A screened interlayer exciton in a magnetic field

For layers 0.5 apart with screening length r₀ = 1, the attraction is modelled as v = ∫₀^∞ e^(−t) dt/√(r² + 0.25 + t²). In excitonic units the relative motion in the continuum plane has H = −½∇² + V, with V = −v + 0.00125r² for equal masses and zero pseudomomentum in a field B = 0.1. Enclose E, the second level with angular momentum m = 0.

Bounds are rounded outwards (lower ones down, upper ones up), and coefficients so as to lower each tangent and raise the parabola. Gaps and percentages come from the printed numbers.

Near 0, v ≈ 1.184, and far out v ≈ 1/r − 1.125/r³. Since V ≥ −1/r, the Coulomb level with one node, n = 3/2, gives E ≥ −1²/(2·1.5²) = −2/9. V is convex in 1/r, so it lies above its tangent at r = 2.7, −0.0221 − 0.8218/r. Hence E ≥ −0.0221 − 0.8218²/(2·1.5²) ≥ −0.1722. V is concave in r², so it lies below the parabola −0.2395 + 0.003397r² that touches at r = 6. Its frequency is ω = √0.006794, so E ≤ −0.2395 + 3ω ≤ 0.0078.

Some values, each from the unrounded v:
r | r·v | V | tangent | parabola
0.2 | 0.227 | −1.13 | −4.13 | −0.239
0.5 | 0.478 | −0.956 | −1.67 | −0.239
1 | 0.696 | −0.695 | −0.844 | −0.236
3 | 0.919 | −0.295 | −0.296 | −0.209
4 | 0.948 | −0.217 | −0.228 | −0.185
5 | 0.964 | −0.162 | −0.186 | −0.155
8 | 0.984 | −0.0430 | −0.125 | −0.0221
10 | 0.990 | 0.0260 | −0.104 | 0.100
30 | 0.999 | 1.09 | −0.0495 | 2.82

Temple's E ≥ ⟨H⟩ − variance/(ρ − ⟨H⟩) needs a floor ρ under all but two levels of m = 0. The tangent at r = 5, with n = 5/2, gives 0.0816 − 1.216²/(2·2.5²) ≥ −0.0367. Counting nodes in a staircase below V gives ρ = 0.067.

Lehmann's and Ritz's bounds from (1 + αr)exp(−αr), with a geometric sequence of α chosen afresh in each row. The moments (uncertified) are Ritz's, and the variance is that of the mixture with the highest Temple bound. Gaps are relative to the last ⟨v⟩.
functions | first α | ratio | ⟨r⟩ | ⟨v⟩ | variance | lower | upper | gap/⟨v⟩ | seconds, given the α
2 | 0.54 | 1.3 | 5.40 | 0.236 | 8.4e-4 | −0.0801 | −0.0740 | 0.025 | 0.1
3 | 0.63 | 1.2 | 5.16 | 0.244 | 1.9e-4 | −0.0773 | −0.0759 | 0.0057 | 0.04
4 | 0.5 | 1.2 | 5.03 | 0.247 | 8.5e-5 | −0.07711 | −0.07662 | 0.0020 | 0.05
6 | 0.6 | 1.2 | 5.03 | 0.246 | 7.8e-6 | −0.076727 | −0.076686 | 1.7e-4 | 0.06
9 | 0.5 | 1.2 | 5.03 | 0.246 | 1.3e-7 | −0.07669309 | −0.07669227 | 3.3e-6 | 0.2
13 | 0.4 | 1.2 | 5.03 | 0.246 | 3.5e-8 | −0.07669256 | −0.07669236 | 8.1e-7 | 0.1
18 | 0.3 | 1.2 | 5.03 | 0.246 | 2.0e-9 | −0.076692396 | −0.076692382 | 5.7e-8 | 0.2

So −0.076692396 ≤ E ≤ −0.076692382. Half of the variance comes from r < 5.0 with two functions, and from r < 12 with 18. Relative to ⟨v⟩, the earlier lower bounds fall short of the best upper one by 59% (Coulomb) and 39% (tangent).

Varying B:
B | tangent | parabola | lower | upper
0.035 | −0.1808 | −0.0427 | −0.11377 | −0.11375
0.07 | −0.1771 | −0.0182 | −0.09680 | −0.09679
0.1 | −0.1722 | 0.0078 | −0.07670 | −0.07669
0.14 | −0.1637 | 0.0466 | −0.04451 | −0.04449
0.28 | −0.1194 | 0.201 | 0.09560 | 0.09561